Ground-state phase diagram of the hard-core lattice gas on the Kekulé-distorted honeycomb lattice

The infinite Kekulé-distorted honeycomb lattice has sites (0,−2), (2,−2), (−2,0), (2,0), (−2,2), (0,2), repeated with periods (7,0) and (0,7), with metric R² = x² + xy + y². Each site has an occupation n = 0 or 1, and H = Σ V nᵢnⱼ − Σ μ nᵢ, counting each pair once, with couplings labelled by symmetry class. No two particles may form a pair of class 1.

class | R² | example | pairs per site
1 | 4 | (2,0) to (0,2) | 1
2 | 9 | (2,0) to (5,0) | 1/2
3 | 12 | (−2,0) to (0,2) | 1
4 | 16 | (−2,0) to (2,0) | 1/2

Bound the ground-state energy per site, E₀, for all real V₂, V₃, V₄ and μ.

With spatial averages θ = ⟨n⟩ and P = ⟨nᵢnⱼ⟩, the energy per site is E = −μθ + (1/2)V₂P₂ + V₃P₃ + (1/2)V₄P₄. An inequality that holds in every state of a small cluster can be averaged over all the cluster's symmetry images. That makes it a linear constraint on these moments in any configuration, periodic or not. Below, a, b, c, … are the values on a cluster's sites, in order, and brackets give the classes of their pairs.

On the pair a (2,0), b (5,0) [in class 2], L₁ = ⟨b(1−a)⟩ = θ − P₂ ≥ 0.
On the right triangle a (−2,0), b (2,0), c (0,2) [bc excluded; ac in class 3; ab in 4], the integer N = b+c−a has ⟨N⟩ = θ and ⟨N²⟩ = 3θ − 2P₃ − 2P₄, so N(N−1) ≥ 0 gives L₂ = θ − P₃ − P₄ ≥ 0.
On a (−2,0), b (2,0), c (−2,2), d (0,2) [ac, bd, cd excluded; ad, bc in 3; ab in 4], N = a+b+c+d has ⟨N⟩ = 4θ and ⟨N²⟩ = 4θ + 4P₃ + 2P₄, so (N−1)(N−2) ≥ 0 gives L₃ = 1 − 4θ + 2P₃ + P₄ ≥ 0.
On a (5,2), b (2,5), c (0,5), d (0,2), e (2,0), f (5,0) [bc, de, fa excluded; ab, cd, ef in 2], one of a = b, b ≠ c, c = d, d ≠ e, e = f, f ≠ a must fail. Their failure rates obey 3(2θ − 2P₂) + 3(1 − 2θ) ≥ 1, or L₄ = 1 − 3P₂ ≥ 0.
On the regular hexagon a (0,−2), b (2,−2), c (−2,0), d (2,0), e (−2,2), f (0,2) [ab, ac, bd, ce, df, ef excluded; ad, ae, bc, bf, cf, de in 3; af, be, cd in 4], N = a+b+c+d+e+f has ⟨N⟩ = 6θ and ⟨N²⟩ = 6θ + 12P₃ + 6P₄, so (N−1)(N−2) ≥ 0 gives L₅ = 1 − 6θ + 6P₃ + 3P₄ ≥ 0.

These, with the obvious P₂ ≥ 0, P₃ ≥ 0 and P₄ ≥ 0, enclose a polytope with 10 vertices. As E is linear, its least value at a vertex bounds E₀ from below.

vertex | k with Lₖ = 0 | θ | P₂ | P₃ | P₄ | E
I | 2, 3 | 1/2 | 0 | 1/2 | 0 | (V₃ − μ)/2
II | 1, 2, 3, 4, 5 | 1/3 | 1/3 | 0 | 1/3 | (V₂ + V₄ − 2μ)/6
III | 3, 5 | 1/3 | 0 | 1/6 | 0 | (V₃ − 2μ)/6
IV | 5 | 1/6 | 0 | 0 | 0 | −μ/6
V | 1, 2 | 0 | 0 | 0 | 0 | 0
VI | 2, 3, 4 | 1/2 | 1/3 | 1/2 | 0 | (V₂ + 3V₃ − 3μ)/6
VII | 1, 3, 4, 5 | 1/3 | 1/3 | 1/6 | 0 | (V₂ + V₃ − 2μ)/6
VIII | 2, 3, 5 | 1/3 | 0 | 0 | 1/3 | (V₄ − 2μ)/6
IX | 1, 5 | 1/6 | 1/6 | 0 | 0 | (V₂ − 2μ)/12
X | 1, 2, 4 | 1/3 | 1/3 | 1/3 | 0 | (V₂ + 2V₃ − 2μ)/6

Periodic structures realize these:
I: particles only where x − y ≡ 2, 3 mod 7 (6-site cell).
II: particles only where y ≡ 0 mod 7 (6-site cell).
III: particles only where 2x + y ≡ 2 mod 7 (6-site cell).
IV: particles only where x − y ≡ 3 mod 7 (6-site cell).
V: the empty lattice.
VI: particles only where 2x + y ≡ 2, 5, 10, 11 mod 14 (12-site cell).
VII: particles only where 2x + y ≡ 2, 5 mod 14 (12-site cell).
VIII: particles only where 2x − y ≡ 1, 2, 12, 13 mod 14 (12-site cell).
IX: particles only where 2x − y ≡ 2, 5 mod 14 (12-site cell).
X: particles only where x − y ≡ 0 mod 3 (18-site cell).

As all 10 are realized, the bound is always exact. A realized vertex is a ground state wherever no adjacent vertex (in brackets) is lower, for example:
VIII: 3V₃ ≥ V₄ + μ (I), V₂ ≥ 0 (II), V₃ ≥ V₄ (III), μ ≥ V₄ (IV), 2μ ≥ V₄ (V).
IX: V₂ + 2V₄ ≥ 2μ (II), V₂ ≤ 0 (IV), 2μ ≥ V₂ (V), V₂ + 2V₃ ≥ 2μ (VII).
X: V₄ ≥ 2V₃ (II), 2μ ≥ V₂ + 2V₃ (V), V₃ ≥ μ (VI), V₃ ≤ 0 (VII).

The last table starts from the box in which each moment has its own range, and admits the Lₖ by cluster size. It counts the region's vertices and those that a structure realizes. The searches whose results were kept took 0.01 s, with candidate clusters and inequalities already listed.

inequalities | vertices | realized | relative volume
none | 16 | 1 | 622
up to 2 sites | 12 | 1 | 311
up to 3 sites | 7 | 1 | 77.8
up to 4 sites | 7 | 4 | 1.17
up to 6 sites | 10 | 10 | 1.00